SU(2) electrons at fillings 2/5, 3/5 and 5/3 of the lowest Landau level, with Yukawa repulsion

Electrons with two degenerate flavours on the infinite plane are confined to the lowest Landau level, with ν particles per flux quantum. Lengths are in magnetic lengths ℓ, and energies in e²/ℓ. The pair potential is v(r) = exp(−2r)/r, with transform v̂(k) = 2π/√(k² + 4). We bound ε, the least interaction energy per particle less the uniform mean field, over all flavour states, in this projected model.

Bounds are rounded outwards: lower ones and their terms down, and upper ones (the trial states' energies) up. Gaps and percentages come from the printed numbers.

The guiding centres Rⱼ have a structure factor s = ⟨|Σⱼ exp(ik·Rⱼ)|²⟩/N ≥ 0, averaged over angles and without the mean density's peak. Write x = k² and [f] = ∫s f exp(−x/2) dx. A particle has on average aₘ = 2ν − 2(−1)ᵐ + [Lₘ] ≥ 0 partners of relative angular momentum m, with Laguerre's Lₘ(x). Swapping a pair's flavours gives −(−1)ᵐ, so the SU(2) generators' structure factor, also nonnegative, has moments [Lₘ]′ = 3 − (3/2)aₘ for even m and −3 + (1/2)aₘ for odd m. Pairs of holes can't be negative in number either, so aₘ ≥ 12 − 12/ν for odd m and 4 − 4/ν for even m. With U = v̂/(4π), ε = ε₀ + [U]/2, where ε₀ = −½∫U exp(−x/2) dx = −0.210685, rounded down. Since s ≥ 0, any W ≤ U has [W] ≤ [U], and any Y ≥ 0 has [Y] ≥ 0. A certificate is a W whose moment the constraints bound from below. Interval arithmetic proves each inequality for all x > 0.

ν = 2/5.
W = 0.214L₀ + 0.013L₁ = 0.227 − 0.013x ≤ U

x | 0.5 | 1 | 2 | 3.3 | 7 | 10 | 15
U | 0.2357 | 0.2236 | 0.2041 | 0.1851 | 0.1508 | 0.1336 | 0.1147
W | 0.2205 | 0.2140 | 0.2010 | 0.1841 | 0.1360 | 0.0970 | 0.0320

So [W] = 0.402 − 0.454ν + 0.214a₀ + 0.013a₁, and ε ≥ −0.21069 + 0.11020 = −0.10049.

ν = 3/5.
W = 0.2037L₀ + 0.0093L₁ = 0.213 − 0.0093x ≤ U

x | 0.5 | 1 | 2 | 5 | 7 | 10 | 15
U | 0.2357 | 0.2236 | 0.2041 | 0.1667 | 0.1508 | 0.1336 | 0.1147
W | 0.2084 | 0.2037 | 0.1944 | 0.1665 | 0.1479 | 0.1200 | 0.0735

So [W] = 0.3888 − 0.426ν + 0.2037a₀ + 0.0093a₁, and ε ≥ −0.21069 + 0.06660 = −0.14409.

ν = 5/3.
W = 0.216L₀ + 0.014L₁ = 0.23 − 0.014x ≤ U

x | 0.5 | 1 | 2 | 3 | 4 | 7 | 10 | 15
U | 0.2357 | 0.2236 | 0.2041 | 0.1890 | 0.1768 | 0.1508 | 0.1336 | 0.1147
W | 0.2230 | 0.2160 | 0.2020 | 0.1880 | 0.1740 | 0.1320 | 0.0900 | 0.0200

So [W] ≥ 0.050133 + 0.216(a₀ − 8/5) + 0.014(a₁ − 24/5), and ε ≥ −0.210685 + 0.025066 = −0.185619.

Upper bounds come from Hartree–Fock states with full flavours and one partly filled. Uniform occupation f of a flavour gives its particles fε₀.

State | ν = 2/5 | ν = 3/5 | ν = 5/3
uniform occupation | −0.0842 | −0.1264 | −0.18259
stripes | −0.0917 (period 3.7) | −0.1313 (period 3.7) | −0.18410 (period 3.8)
triangular Wigner crystal | −0.0934 | −0.1325 (of holes) | −0.18452 (of holes)
triangular crystal of 2-particle bubbles | −0.0889 | −0.1295 (of holes) | −0.18328 (of holes)

Optimized lower bounds follow, first from the pair constraints up to a given m, and last with one group of them left out.

Constraints | ν = 2/5 | ν = 3/5 | ν = 5/3 | Time
s ≥ 0 alone | −0.2107 | −0.2107 | −0.21069 | –
m ≤ 1 | −0.1000 | −0.1441 | −0.18549 | 0.03 s
m ≤ 3 | −0.0991 | −0.1441 | −0.18514 | 0.04 s
m ≤ 5 | −0.0991 | −0.1440 | −0.18514 | 0.06 s
m ≤ 7 | −0.0991 | −0.1439 | −0.18514 | 0.06 s
m ≤ 11 | −0.0990 | −0.1439 | −0.18514 | 0.1 s
m ≤ 15 | −0.0990 | −0.1439 | −0.18514 | 0.1 s
m ≤ 19 | −0.0990 | −0.1439 | −0.18514 | 0.2 s
m ≤ 19 without aₘ ≥ 0 | −0.2107 | −0.2107 | −0.18514 | –
m ≤ 19 without the flavour channel | −0.0991 | −0.1439 | −0.18514 | –
m ≤ 19 without hole pairs | – | – | −0.21069 | –

With gaps relative to the best trial energy:
At ν = 2/5, −0.0990 ≤ ε ≤ −0.0934 (6.0%); at maximal polarization, the pair constraints of the one partly filled flavour give ε ≥ −0.0988.
At ν = 3/5, −0.1439 ≤ ε ≤ −0.1325 (8.6%); at maximal polarization, the pair constraints of the one partly filled flavour give ε ≥ −0.1361.
At ν = 5/3, −0.18514 ≤ ε ≤ −0.18452 (0.34%); at maximal polarization, the pair constraints of the one partly filled flavour give ε ≥ −0.18512.

The first amplitudes at the relaxations' optima are uncertified, and 0 means under 0.0005.

m | 0 | 1 | 2 | 3 | 4 | 5 | 6 | 7
pseudopotential Vₘ | 0.226 | 0.0185 | 0.00362 | 0.000984 | 0.000324 | 0.000121 | 0.0000496 | 0.0000218
ν = 2/5: aₘ with pair constraints | 0 | 0 | 0 | 0.83 | 3.48 | 1.86 | 0 | 0
in the best trial state | 0 | 0.58 | 0 | 2.01 | 0 | 2.11 | 0 | 1.28
ν = 3/5: aₘ with pair constraints | 0 | 0 | 2.41 | 3.67 | 0 | 0 | 0 | 0
in the best trial state | 0 | 1.72 | 0 | 2.68 | 0 | 2.74 | 0 | 2.19
ν = 5/3: aₘ with pair constraints | 1.60 | 4.80 | 1.60 | 4.80 | 1.70 | 5.87 | 1.62 | 4.80